The lowest band of an electron near a hard edge in a reversing magnetic field

H = −∂²/∂x² + (−i∂/∂y − A(x))² acts in the continuum half-plane, with ψ = 0 at x = 0. The field B = A′ is −2 for 0 < x < 1 and 1 for x > 1, and A(0) = 0. Enclose E, the bottom of the spectrum.

Bounds are rounded outwards (lower ones down, upper ones up), and the least values of G and the parabolas' minima are rounded down. Gaps come from the printed numbers.

Here A = −2x and x − 3 in turn. For ψ = e^(iky)f(x), the potential for f is (A − k)², with lowest level E(k). The commutator of the two velocities gives H ≥ −B ≥ −1. Keeping some kinetic energy, H ≥ −0.64∂²/∂x² + 0.6B, a potential with steps −1.2 and 0.6 whose spectrum starts above 0.582.

From above, take f = 4x − x² on 0 < x < 4, and 0 elsewhere.
x | ∫f² | ∫f′² | ∫Af² | ∫A²f²
0 to 1 | 53/15 | 28/3 | −77/15 | 844/105
1 to 4 | 153/5 | 12 | −261/10 | 1233/35
The best k is ⟨A⟩ ≈ −0.91504, with energy 0.6250 + 1.2676 − 0.8373, so E ≤ 1.056.

At k = −0.9, for any continuous F, expanding ∫(f′ + Ff)² ≥ 0 bounds E(k) by the least of G = F′ − F² + (A + 0.9)².
x | F | G | least
0 to 0.25 | −2 + 3.84x | 0.65 + 11.76x − 10.7456x² | 0.650
0.25 to 0.5 | −1.44 + 1.6x | 0.3364 + 1.008x + 1.44x² | 0.678
0.5 to 0.75 | −1.16 + 1.04x | 0.5044 − 1.1872x + 2.9184x² | 0.640
0.75 to 1 | −0.71 + 0.44x | 0.7459 − 2.9752x + 3.8064x² | 0.655
1 to 1.25 | −0.27 | 4.3371 − 4.2x + x² | 0.649
1.25 to 1.5 | −0.67 + 0.32x | 4.2811 − 3.7712x + 0.8976x² | 0.643
1.5 to 1.75 | −1.03 + 0.56x | 3.9091 − 3.0464x + 0.6864x² | 0.680
1.75 to 2 | −1.24 + 0.68x | 3.5524 − 2.5136x + 0.5376x² | 0.675
2 to 2.25 | −1.32 + 0.72x | 3.3876 − 2.2992x + 0.4816x² | 0.652
2.25 to 2.5 | −1.32 + 0.72x | 3.3876 − 2.2992x + 0.4816x² | 0.643
2.5 to 2.75 | −1.32 + 0.72x | 3.3876 − 2.2992x + 0.4816x² | 0.649
2.75 to 3 | −1.21 + 0.68x | 3.6259 − 2.5544x + 0.5376x² | 0.666
3 to 3.25 | −0.73 + 0.52x | 4.3971 − 3.4408x + 0.7296x² | 0.641
3.25 to 3.5 | 0.18 + 0.24x | 4.6176 − 4.2864x + 0.9424x² | 0.640
above 3.5 | −2.48 + x | −0.7404 + 0.76x | 1.919
So E(−0.9) ≥ 0.640, against an uncertified estimate of 0.948.

Outside −4.5 ≤ k ≤ 2.5, |A − k| ≥ 2.5 for 0 ≤ x ≤ 1. Any zero of A − k then has 2.5 magnetic lengths of uniform field on each side. Cut out with Neumann ends, that oscillator starts above 0.98|B|, and the potential is higher everywhere else, so E(k) ≥ 0.98. In between, E(k) − k² is a minimum of functions linear in k, so it's concave and lies above its chords. Fine step potentials bound E(k) at each node:
k | E(k) ≥ | parabola below E back to the last node (rounded) | its minimum
−4.5 | 10.336 | – | –
−1.7 | 1.226 | k² + 2.9464k + 3.3449 | 1.226 at −1.7
−1 | 0.951 | k² + 2.3071k + 2.2581 | 0.927 at −1.15
−0.8 | 0.949 | k² + 1.7900k + 1.7410 | 0.939 at −0.90
−0.5 | 0.967 | k² + 1.3600k + 1.3970 | 0.934 at −0.68
−0.3 | 0.980 | k² + 0.8650k + 1.1495 | 0.962 at −0.43
0 | 0.993 | k² + 0.3433k + 0.9930 | 0.963 at −0.17
0.3 | 0.998 | k² − 0.2833k + 0.9930 | 0.972 at 0.14
0.6 | 0.999 | k² − 0.8967k + 1.1770 | 0.975 at 0.45
0.9 | 0.999 | k² − 1.5000k + 1.5390 | 0.976 at 0.75
1.2 | 0.999 | k² − 2.1000k + 2.0790 | 0.976 at 1.05
1.5 | 0.999 | k² − 2.7000k + 2.7990 | 0.976 at 1.35
1.8 | 0.999 | k² − 3.3000k + 3.6990 | 0.976 at 1.65
2.2 | 0.999 | k² − 4.0000k + 4.9590 | 0.959 at 2.00
2.5 | 0.999 | k² − 4.7000k + 6.4990 | 0.976 at 2.35
The weakest stretch, −1.7 to −1, gives E ≥ 0.927.

Finite elements at k = −0.888 give E ≤ 0.94826. Adding nodes where the bound is weakest, with each E(k) bounded to five places:
nodes | weakest k | lower | gap/max abs(B) | seconds
2 | −0.33 | −7.1 | 4.0 | 0.4
4 | −1.21 | −0.5 | 0.72 | 0.7
7 | −0.52 | 0.72 | 0.11 | 1
11 | 0.29 | 0.906 | 0.021 | 2
16 | −0.68 | 0.935 | 0.0066 | 3
22 | −0.89 | 0.94810 | 8.0e-5 | 3
23 | −0.91 | 0.94814 | 6.0e-5 | 4
With 23 nodes, the parabolas stay above the unrounded upper bound outside [−0.93, −0.86], so any minimizing k lies there.

At k = −0.888, ⟨x⟩ ≈ 2.05, ⟨(A − k)²⟩ ≈ 0.408 and E″ ≈ 0.45, and the regions hold 0.0747 and 0.9253 of the state (uncertified). The band dips at least 0.051 below the bulk Landau level 1.